# Squares that vanish on the high-spin state: the three half-filled orbitals of CrH²⁺ at 2.25 Å, taken as a quartet

CrH²⁺, with its nuclei 2.25 Å apart along z. We keep 3 electrons in 3 localized ROHF/def2-SVP orbitals of the quartet, and freeze the other 20. Half filled in the mean field: 1 = dxz(Cr), 2 = dx²−y²(Cr), 3 = dxy(Cr).

H = Σ h_pq E_pq + ½ Σ (pq|rs) (E_pq E_rs − δ_qr E_ps), where E_pq = a†_p↑ a_q↑ + a†_p↓ a_q↓. It is defined by these rounded integrals, in millihartree, with h_pq = h_qp and (pq|rs) = (qp|rs) = (rs|pq). Any others are zero.
h11 = −2598, h22 = −2611, h33 = −2634
(11|11) = 828, (11|22) = 749, (11|33) = 762, (22|22) = 803, (22|33) = 778, (33|33) = 826
(12|12) = 34, (13|13) = 33, (23|23) = 18

Proved bounds are rounded outwards. Means, estimates and other approximate numbers below are rounded one at a time, so a list of them can miss its exact total in the last digit, and one that shows as zero may just be small.

The determinant |↑↑↑⟩, with every spin up, is the only one with its spin, so it is an exact eigenstate. Its energy is E₀ = −2598 − 2611 − 2634 + 749 + 762 + 778 − 34 − 33 − 18 = −5639. Is it the lowest state of 3 electrons, and by how much? The aim is to decide that by writing H − E₀ as a sum of squares |A|² = A†A with nothing left over.

Diagonalizing in floating point finds no lower state, so try to prove that there is none.

## Which squares can appear

The squares must add up to zero in this state, so each A must annihilate it. Write E12 for E_pq with p = 1 and q = 2, n1 = E11 and T12 = E12 + E21. The state has no singlet pair to remove and no room to add one, so P_pp = a_p↓ a_p↑ and P_pq = a_q↓ a_p↑ + a_p↓ a_q↑ annihilate it, and so do their adjoints. No electron can move either, so E_pq − δ_pq annihilates it too. Operators that remove a triplet pair don't, so the repulsion of triplet pairs has to be disposed of in some other way. Between the pairs pq and rs it is (pr|qs) − (ps|qr), with the lower triangle
12: 715
13: 0, 729
23: 0, 0, 760

## Cancelling the triplet repulsion

Each electron has two partners, so for any symmetric matrix λ we may subtract λ(1) + λ(2) from the repulsion of every pair if we add 2 λ to h. With three orbitals, λ has just as many elements as the triplet matrix, and cancels it exactly. The diagonal needs λ_pp + λ_qq = (pp|qq) − (pq|pq), and the rest λ_pq = (pq|rr) − (pr|rq), where r is the third orbital:
λ11 = 342, λ22 = 373, λ33 = 387

What remains is H − E₀ = Σ M_xy P_x†P_y + f. Between the pairs pq and rs, M is half of (pr|qs) + (ps|qr) for the shifted repulsion:
P11: 144
P22: 34, 57
P33: 33, 18, 52
P12: 0, 0, 0, 34
P13: 0, 0, 0, 0, 33
P23: 0, 0, 0, 0, 0, 18
The one-electron part f vanishes in the high-spin state. With its highest level taken as zero, it is
f = 59 − 54 n1 − 5 n2

## Paying for the one-electron part

Let N_s = Σ |P_pp|² + ½ Σ_{p<q} |P_pq|² count the singlet pairs. It equals (3.75 − S(S + 1))/2 for total spin S, and so does the same sum for the adjoints. Call the margin of a matrix the largest γ for which its quadratic form is still a sum of squares after subtracting γ N_s. It is the lowest eigenvalue between normalized pairs, which we round down and check exactly. M has the margin 36, but f favours pairing the electrons in its lowest eigenvectors, and has to be paid for first.

The squares of the adjoints supply one-electron terms. For different p, q and r,
P_pp P_pp† − P_pp† P_pp = 1 − n_p
P_pq P_pq† − P_pq† P_pq = 2 − n_p − n_q
P_pq P_pp† − P_pp† P_pq = −E_pq
P_rq P_rp† − P_rp† P_rq = −E_pq
So look for a symmetric Q with Σ Q_xy (P_y P_x† − P_x† P_y) = f, up to a multiple of the fixed number of electrons. Then what remains is Σ Q_xy P_y P_x† + Σ (M − Q)_xy P_x†P_y. The simplest solution pays for each level with its own P_pp, and for each hop with the P_pp of the lower of its two orbitals:
Q(P11, P11) = 54, Q(P22, P22) = 5
Q has the margin 0 and M − Q has 31.5, so H − E₀ ≥ 31.5 N_s.

There are more unknowns than equations, so the other pairs can share the load. A numerical search for the largest total margin reaches about 36.0 (computed, not proved), and its rounded Q is
Q(P11, P11) = 49, Q(P12, P12) = 5, Q(P11, P33) = 3
Q has the margin −0.2 and M − Q has 36, so H − E₀ ≥ 35.8 N_s.

## Result

So it is proved that the multiplet with S = 3/2 is the only ground state of this Hamiltonian, as Hund's first rule would suggest, with the energy −5639 exactly, and that every other spin lies above it by at least the amount in the table. Only these orbitals take part, and they were optimized for one spin, so this doesn't settle the molecule's own spin.
The last column comes from diagonalizing in floating point, and isn't part of the proof.

| S | N_s | lower bound on its energy minus E₀ | computed |
| --- | --- | --- | --- |
| 1/2 | 1.5 | 53.7 | 69.5 |

# The same method for the three half-filled orbitals of CrH²⁺ at 3.15 Å, taken as a quartet

CrH²⁺, with its nuclei 3.15 Å apart along z. We keep 3 electrons in 3 localized ROHF/def2-SVP orbitals of the quartet, and freeze the other 20. Half filled in the mean field: 1 = dxz(Cr), 2 = dx²−y²(Cr), 3 = dxy(Cr).

H = Σ h_pq E_pq + ½ Σ (pq|rs) (E_pq E_rs − δ_qr E_ps), where E_pq = a†_p↑ a_q↑ + a†_p↓ a_q↓. It is defined by these rounded integrals, in millihartree, with h_pq = h_qp and (pq|rs) = (qp|rs) = (rs|pq). Any others are zero.
h11 = −2384, h22 = −2402, h33 = −2416
(11|11) = 795, (11|22) = 730, (11|33) = 733, (22|22) = 776, (22|33) = 751, (33|33) = 795
(12|12) = 29, (13|13) = 31, (23|23) = 17

The determinant |↑↑↑⟩, with every spin up, is the only one with its spin, so it is an exact eigenstate. Its energy is E₀ = −2384 − 2402 − 2416 + 730 + 733 + 751 − 29 − 31 − 17 = −5065. Is it the lowest state of 3 electrons, and by how much? The aim is to decide that by writing H − E₀ as a sum of squares |A|² = A†A with nothing left over.

Diagonalizing in floating point finds no lower state, so try to prove that there is none.

## Which squares can appear

The state has no singlet pair to remove and no room to add one, so P_pp = a_p↓ a_p↑ and P_pq = a_q↓ a_p↑ + a_p↓ a_q↑ annihilate it, and so do their adjoints. Operators that remove a triplet pair don't, so the repulsion of triplet pairs has to be disposed of in some other way. Between the pairs pq and rs it is (pr|qs) − (ps|qr), with the lower triangle
12: 701
13: 0, 702
23: 0, 0, 734

## Cancelling the triplet repulsion

Each electron has two partners, so for any symmetric matrix λ we may subtract λ(1) + λ(2) from the repulsion of every pair if we add 2 λ to h. The diagonal needs λ_pp + λ_qq = (pp|qq) − (pq|pq), and the rest λ_pq = (pq|rr) − (pr|rq), where r is the third orbital:
λ11 = 334.5, λ22 = 366.5, λ33 = 367.5

What remains is H − E₀ = Σ M_xy P_x†P_y + f. Between the pairs pq and rs, M is half of (pr|qs) + (ps|qr) for the shifted repulsion:
P11: 126
P22: 29, 43
P33: 31, 17, 60
P12: 0, 0, 0, 29
P13: 0, 0, 0, 0, 31
P23: 0, 0, 0, 0, 0, 17
The one-electron part f vanishes in the high-spin state. With its highest level taken as zero, it is
f = 58 − 46 n1 − 12 n3

## Paying for the one-electron part

Let N_s = Σ |P_pp|² + ½ Σ_{p<q} |P_pq|² count the singlet pairs. It equals (3.75 − S(S + 1))/2 for total spin S, and so does the same sum for the adjoints. M has the margin 31.1, but f favours pairing the electrons in its lowest eigenvectors, and has to be paid for first.

The simplest solution pays for each level with its own P_pp, and for each hop with the P_pp of the lower of its two orbitals:
Q(P11, P11) = 46, Q(P33, P33) = 12
Q has the margin 0 and M − Q has 27.1, so H − E₀ ≥ 27.1 N_s.

A numerical search for the largest total margin reaches about 31.1 (computed, not proved), and its rounded Q is
Q(P11, P11) = 34, Q(P22, P22) = 1, Q(P13, P13) = 13, Q(P11, P22) = 6
Q has the margin −0.1 and M − Q has 31.1, so H − E₀ ≥ 31 N_s.

## Result

So it is proved that the multiplet with S = 3/2 is the only ground state of this Hamiltonian, as Hund's first rule would suggest, with the energy −5065 exactly, and that every other spin lies above it by at least the amount in the table. Only these orbitals take part, and they were optimized for one spin, so this doesn't settle the molecule's own spin.
The last column comes from diagonalizing in floating point, and isn't part of the proof.

| S | N_s | lower bound on its energy minus E₀ | computed |
| --- | --- | --- | --- |
| 1/2 | 1.5 | 46.5 | 63.9 |

# The same method for the three half-filled orbitals of CrH²⁺ at 3.85 Å, taken as a quartet

CrH²⁺, with its nuclei 3.85 Å apart along z. We keep 3 electrons in 3 localized ROHF/def2-SVP orbitals of the quartet, and freeze the other 20. Half filled in the mean field: 1 = dxz(Cr), 2 = d′(Cr), 3 = dxy(Cr).

H = Σ h_pq E_pq + ½ Σ (pq|rs) (E_pq E_rs − δ_qr E_ps), where E_pq = a†_p↑ a_q↑ + a†_p↓ a_q↓. It is defined by these rounded integrals, in millihartree, with h_pq = h_qp and (pq|rs) = (qp|rs) = (rs|pq). Any others are zero.
h11 = −2261, h22 = −2285, h33 = −2278
(11|11) = 774, (11|22) = 725, (11|33) = 715, (22|22) = 770, (22|33) = 735, (33|33) = 775
(12|12) = 24, (13|13) = 30, (23|23) = 19

The determinant |↑↑↑⟩, with every spin up, is the only one with its spin, so it is an exact eigenstate. Its energy is E₀ = −2261 − 2285 − 2278 + 725 + 715 + 735 − 24 − 30 − 19 = −4722. Is it the lowest state of 3 electrons, and by how much? The aim is to decide that by writing H − E₀ as a sum of squares |A|² = A†A with nothing left over.

Diagonalizing in floating point finds no lower state, so try to prove that there is none.

## Which squares can appear

The state has no singlet pair to remove and no room to add one, so P_pp = a_p↓ a_p↑ and P_pq = a_q↓ a_p↑ + a_p↓ a_q↑ annihilate it, and so do their adjoints. Operators that remove a triplet pair don't, so the repulsion of triplet pairs has to be disposed of in some other way. Between the pairs pq and rs it is (pr|qs) − (ps|qr), with the lower triangle
12: 701
13: 0, 685
23: 0, 0, 716

## Cancelling the triplet repulsion

Each electron has two partners, so for any symmetric matrix λ we may subtract λ(1) + λ(2) from the repulsion of every pair if we add 2 λ to h. The diagonal needs λ_pp + λ_qq = (pp|qq) − (pq|pq), and the rest λ_pq = (pq|rr) − (pr|rq), where r is the third orbital:
λ11 = 335, λ22 = 366, λ33 = 350

What remains is H − E₀ = Σ M_xy P_x†P_y + f. Between the pairs pq and rs, M is half of (pr|qs) + (ps|qr) for the shifted repulsion:
P11: 104
P22: 24, 38
P33: 30, 19, 75
P12: 0, 0, 0, 24
P13: 0, 0, 0, 0, 30
P23: 0, 0, 0, 0, 0, 19
The one-electron part f vanishes in the high-spin state. With its highest level taken as zero, it is
f = 63 − 38 n1 − 25 n3

## Paying for the one-electron part

Let N_s = Σ |P_pp|² + ½ Σ_{p<q} |P_pq|² count the singlet pairs. It equals (3.75 − S(S + 1))/2 for total spin S, and so does the same sum for the adjoints. M has the margin 27.8, but f favours pairing the electrons in its lowest eigenvectors, and has to be paid for first.

The simplest solution pays for each level with its own P_pp, and for each hop with the P_pp of the lower of its two orbitals:
Q(P11, P11) = 38, Q(P33, P33) = 25
Q has the margin 0 and M − Q has 23.6, so H − E₀ ≥ 23.6 N_s.

A numerical search for the largest total margin reaches about 27.9 (computed, not proved), and its rounded Q is
Q(P11, P11) = 24, Q(P22, P22) = 2, Q(P33, P33) = 11, Q(P13, P13) = 16, Q(P11, P22) = 5, Q(P22, P33) = 3
Q has the margin 0 and M − Q has 27.7, so H − E₀ ≥ 27.7 N_s.

## Result

So it is proved that the multiplet with S = 3/2 is the only ground state of this Hamiltonian, as Hund's first rule would suggest, with the energy −4722 exactly, and that every other spin lies above it by at least the amount in the table. Only these orbitals take part, and they were optimized for one spin, so this doesn't settle the molecule's own spin.
The last column comes from diagonalizing in floating point, and isn't part of the proof.

| S | N_s | lower bound on its energy minus E₀ | computed |
| --- | --- | --- | --- |
| 1/2 | 1.5 | 41.55 | 63.5 |

# The same method for the three half-filled orbitals of V(NH)Cl⁻, taken as a quartet

V(NH)Cl⁻, linear at the metal. It lies along z. Bond lengths in Å: V–N 1.70. We keep 3 electrons in 3 localized ROHF/def2-SVP orbitals of the quartet, and freeze the other 46. Half filled in the mean field: 1 = sd(V), 2 = dxy(V), 3 = dx²−y²(V).

H = Σ h_pq E_pq + ½ Σ (pq|rs) (E_pq E_rs − δ_qr E_ps), where E_pq = a†_p↑ a_q↑ + a†_p↓ a_q↓. It is defined by these rounded integrals, in millihartree, with h_pq = h_qp and (pq|rs) = (qp|rs) = (rs|pq). Any others are zero.
h11 = −1061, h22 = −1359, h33 = −1359
(11|11) = 426, (11|22) = 506, (11|33) = 506, (22|22) = 723, (22|33) = 692, (33|33) = 723
(12|12) = 25, (13|13) = 25, (23|23) = 15

The determinant |↑↑↑⟩, with every spin up, is the only one with its spin, so it is an exact eigenstate. Its energy is E₀ = −1061 − 1359 − 1359 + 506 + 506 + 692 − 25 − 25 − 15 = −2140. Is it the lowest state of 3 electrons, and by how much? The aim is to decide that by writing H − E₀ as a sum of squares |A|² = A†A with nothing left over.

Diagonalizing in floating point finds no lower state, so try to prove that there is none.

## Which squares can appear

The state has no singlet pair to remove and no room to add one, so P_pp = a_p↓ a_p↑ and P_pq = a_q↓ a_p↑ + a_p↓ a_q↑ annihilate it, and so do their adjoints. Operators that remove a triplet pair don't, so the repulsion of triplet pairs has to be disposed of in some other way. Between the pairs pq and rs it is (pr|qs) − (ps|qr), with the lower triangle
12: 481
13: 0, 481
23: 0, 0, 677

## Cancelling the triplet repulsion

Each electron has two partners, so for any symmetric matrix λ we may subtract λ(1) + λ(2) from the repulsion of every pair if we add 2 λ to h. The diagonal needs λ_pp + λ_qq = (pp|qq) − (pq|pq), and the rest λ_pq = (pq|rr) − (pr|rq), where r is the third orbital:
λ11 = 142.5, λ22 = 338.5, λ33 = 338.5

What remains is H − E₀ = Σ M_xy P_x†P_y + f. Between the pairs pq and rs, M is half of (pr|qs) + (ps|qr) for the shifted repulsion:
P11: 141
P22: 25, 46
P33: 25, 15, 46
P12: 0, 0, 0, 25
P13: 0, 0, 0, 0, 25
P23: 0, 0, 0, 0, 0, 15
The one-electron part f vanishes in the high-spin state. With its highest level taken as zero, it is
f = 94 − 94 n1

## Paying for the one-electron part

Let N_s = Σ |P_pp|² + ½ Σ_{p<q} |P_pq|² count the singlet pairs. It equals (3.75 − S(S + 1))/2 for total spin S, and so does the same sum for the adjoints. M has the margin 30, but f favours pairing the electrons in its lowest eigenvectors, and has to be paid for first.

The simplest solution pays for each level with its own P_pp, and for each hop with the P_pp of the lower of its two orbitals:
Q(P11, P11) = 94
Q has the margin 0 and M − Q has 17.9, so H − E₀ ≥ 17.9 N_s.

A numerical search for the largest total margin reaches about 30.0 (computed, not proved), and its rounded Q is
Q(P11, P11) = 84, Q(P12, P12) = 10, Q(P13, P13) = 10, Q(P11, P22) = 5, Q(P11, P33) = 5
Q has the margin −0.6 and M − Q has 30, so H − E₀ ≥ 29.4 N_s.

## Result

So it is proved that the multiplet with S = 3/2 is the only ground state of this Hamiltonian, as Hund's first rule would suggest, with the energy −2140 exactly, and that every other spin lies above it by at least the amount in the table. Only these orbitals take part, and they were optimized for one spin, so this doesn't settle the molecule's own spin.
The last column comes from diagonalizing in floating point, and isn't part of the proof.

| S | N_s | lower bound on its energy minus E₀ | computed |
| --- | --- | --- | --- |
| 1/2 | 1.5 | 44.1 | 55.0 |

# The same method for the three half-filled orbitals of V(NH)Cl⁻ with its V–Cl bond stretched to 5.55 Å, taken as a quartet

V(NH)Cl⁻, linear at the metal, with its V–Cl bond stretched from 2.25 to 5.55 Å. It lies along z. Bond lengths in Å: V–N 1.70. We keep 3 electrons in 3 localized ROHF/def2-SVP orbitals of the quartet, and freeze the other 46. Half filled in the mean field: 1 = sd(V), 2 = dxy(V), 3 = dx²−y²(V).

H = Σ h_pq E_pq + ½ Σ (pq|rs) (E_pq E_rs − δ_qr E_ps), where E_pq = a†_p↑ a_q↑ + a†_p↓ a_q↓. It is defined by these rounded integrals, in millihartree, with h_pq = h_qp and (pq|rs) = (qp|rs) = (rs|pq). Any others are zero.
h11 = −1261, h22 = −1503, h33 = −1503
(11|11) = 485, (11|22) = 544, (11|33) = 544, (22|22) = 721, (22|33) = 690, (33|33) = 721
(12|12) = 28, (13|13) = 28, (23|23) = 15

The determinant |↑↑↑⟩, with every spin up, is the only one with its spin, so it is an exact eigenstate. Its energy is E₀ = −1261 − 1503 − 1503 + 544 + 544 + 690 − 28 − 28 − 15 = −2560. Is it the lowest state of 3 electrons, and by how much? The aim is to decide that by writing H − E₀ as a sum of squares |A|² = A†A with nothing left over.

Diagonalizing in floating point finds no lower state, so try to prove that there is none.

## Which squares can appear

The state has no singlet pair to remove and no room to add one, so P_pp = a_p↓ a_p↑ and P_pq = a_q↓ a_p↑ + a_p↓ a_q↑ annihilate it, and so do their adjoints. Operators that remove a triplet pair don't, so the repulsion of triplet pairs has to be disposed of in some other way. Between the pairs pq and rs it is (pr|qs) − (ps|qr), with the lower triangle
12: 516
13: 0, 516
23: 0, 0, 675

## Cancelling the triplet repulsion

Each electron has two partners, so for any symmetric matrix λ we may subtract λ(1) + λ(2) from the repulsion of every pair if we add 2 λ to h. The diagonal needs λ_pp + λ_qq = (pp|qq) − (pq|pq), and the rest λ_pq = (pq|rr) − (pr|rq), where r is the third orbital:
λ11 = 178.5, λ22 = 337.5, λ33 = 337.5

What remains is H − E₀ = Σ M_xy P_x†P_y + f. Between the pairs pq and rs, M is half of (pr|qs) + (ps|qr) for the shifted repulsion:
P11: 128
P22: 28, 46
P33: 28, 15, 46
P12: 0, 0, 0, 28
P13: 0, 0, 0, 0, 28
P23: 0, 0, 0, 0, 0, 15
The one-electron part f vanishes in the high-spin state. With its highest level taken as zero, it is
f = 76 − 76 n1

## Paying for the one-electron part

Let N_s = Σ |P_pp|² + ½ Σ_{p<q} |P_pq|² count the singlet pairs. It equals (3.75 − S(S + 1))/2 for total spin S, and so does the same sum for the adjoints. M has the margin 30, but f favours pairing the electrons in its lowest eigenvectors, and has to be paid for first.

The simplest solution pays for each level with its own P_pp, and for each hop with the P_pp of the lower of its two orbitals:
Q(P11, P11) = 76
Q has the margin 0 and M − Q has 16.6, so H − E₀ ≥ 16.6 N_s.

A numerical search for the largest total margin reaches about 30.0 (computed, not proved), and its rounded Q is
Q(P11, P11) = 63, Q(P12, P12) = 13, Q(P13, P13) = 13, Q(P11, P22) = 5, Q(P11, P33) = 5
Q has the margin −0.8 and M − Q has 30, so H − E₀ ≥ 29.2 N_s.

## Result

So it is proved that the multiplet with S = 3/2 is the only ground state of this Hamiltonian, as Hund's first rule would suggest, with the energy −2560 exactly, and that every other spin lies above it by at least the amount in the table. Only these orbitals take part, and they were optimized for one spin, so this doesn't settle the molecule's own spin.
The last column comes from diagonalizing in floating point, and isn't part of the proof.

| S | N_s | lower bound on its energy minus E₀ | computed |
| --- | --- | --- | --- |
| 1/2 | 1.5 | 43.8 | 58.0 |